Rydberg blockade on a king's graph with vacancies (20 atoms), at detuning Δ = 0

20 atoms sit on a square grid of spacing 1 (dots are empty):
  1  2  3  4  5  6
  7  8  9 10  . 11
 12 13  . 14  . 15
 16  . 17 18 19 20
A radius of 1.6 blockades 41 pairs. No such pair may be doubly excited. In units of half the Rabi frequency, H = −Σ σˣᵢ − Δk on the allowed configurations, where k counts excited atoms and Δ = 0. Bound the lowest energy E₀.

Bounds, including those on Hψ/ψ, ⟨k⟩ and the cliques' levels, are rounded outwards (lower ones down, upper ones up). Widths come from the printed bounds.

Keeping the blockade only inside the cliques {1,2,7,8}, {3,4,9,10}, {5,6,11}, {12,13,16}, {14,17,18}, {15,19,20} enlarges the space, which can only lower the energy. Each clique is then a superatom whose drive grows as √size, with lowest level −√4 = −2 and −√3 > −1.733, so E₀ ≥ −2×2 − 4×1.733 = −10.932.

Off-diagonal elements are ≤ 0, so E₀ ≥ min Hψ/ψ for any ψ > 0 (Barta). The N(k) configurations with k excitations leave at most F(k) atoms free to be excited. Take ψ = 0.57ᵏ. Then Hψ/ψ (last column) is lowest for an excited set that leaves the most free:
k | N | such a set | its free atoms | F | −k/0.57 − 0.57F ≥
0 | 1 | {} | {1…20} | 20 | −11.4
1 | 20 | {6} | {1,2,3,4,7,8,9,10,12…20} | 17 | −11.45
2 | 149 | {6,15} | {1,2,3,4,7,8,9,10,12,13,14,16,17,18} | 14 | −11.49
3 | 527 | {6,15,16} | {1,2,3,4,7,8,9,10,14,17,18} | 11 | −11.54
4 | 927 | {6,15,16,17} | {1,2,3,4,7,8,9,10} | 8 | −11.58
5 | 768 | {1,6,12,15,17} | {3,4,9,10} | 4 | −11.06
6 | 235 | {1,3,5,12,14,15} | {} | 0 | −10.53
So this ψ gives E₀ ≥ −11.58. From above, ψ = 0.55ᵏ weights the rows by N×0.3025ᵏ ≈ 1, 6.05, 13.6, 14.6, 7.76, 1.95, 0.180. The unrounded weights give ⟨k⟩ ≥ 2.633, so E₀ ≤ −(2/0.55)⟨k⟩ ≤ −9.57.

Now let ψ be any function of k. Barta gives E₀ ≥ −11.45 if every ratio r(k) = ψ(k+1)/ψ(k) has F(k)r(k) ≤ 11.45 − k/r(k−1). Rounding each down:
  r(0) = 11.45/20 → 0.572
  r(1) = (11.45 − 1/0.572)/17 → 0.57
  r(2) = (11.45 − 2/0.57)/14 → 0.567
  r(3) = (11.45 − 3/0.567)/11 → 0.559
  r(4) = (11.45 − 4/0.559)/8 → 0.536
  r(5) = (11.45 − 5/0.536)/4 → 0.53
and finally 11.45 − 6/0.53 ≈ 0.13 ≥ 0. This is a tridiagonal eigenproblem with squared off-diagonals (k+1)F(k) = 20, 34, 42, 44, 40, 24. Rayleigh's upper bound replaces F(k) by its mean (k+1)N(k+1)/N(k), giving 20, 2²×149/20 ≈ 29.8, 3²×527/149 ≈ 31.8, 4²×927/527 ≈ 28.1, 5²×768/927 ≈ 20.7, 6²×235/768 ≈ 11.0.

Barta's and Rayleigh's bounds, each optimized separately, with parameters counted after symmetry and widths relative to the 9.8091 that driving provably gains:
  ψ(k), from the two tridiagonal eigenvalues (6 parameters): [−11.4406, −9.5955], 19%
  a factor per excited atom (20 parameters, 0.1 s): [−10.9149, −9.7770], 12%
  × a function of k (25 parameters, 0.3 s): [−10.6964, −9.7811], 9.3%
  × a factor per free atom (41 parameters, 0.5 s): [−9.9774, −9.8075], 1.7%
  × pair factors at distance 2 in the blockade graph (82 parameters, 4 s): [−9.9302, −9.8079], 1.2%
  eigenvector (all 2627 configurations): [−9.8092, −9.8091]

Eigenvectors also give E₀ ≥ −9.1582 at Δ = −0.25 and −10.5198 at 0.25. By concavity in Δ, the ground state's ⟨k⟩ lies between 4(9.8091 − 9.1582) = 2.6036 and 4(10.5198 − 9.8091) = 2.8428.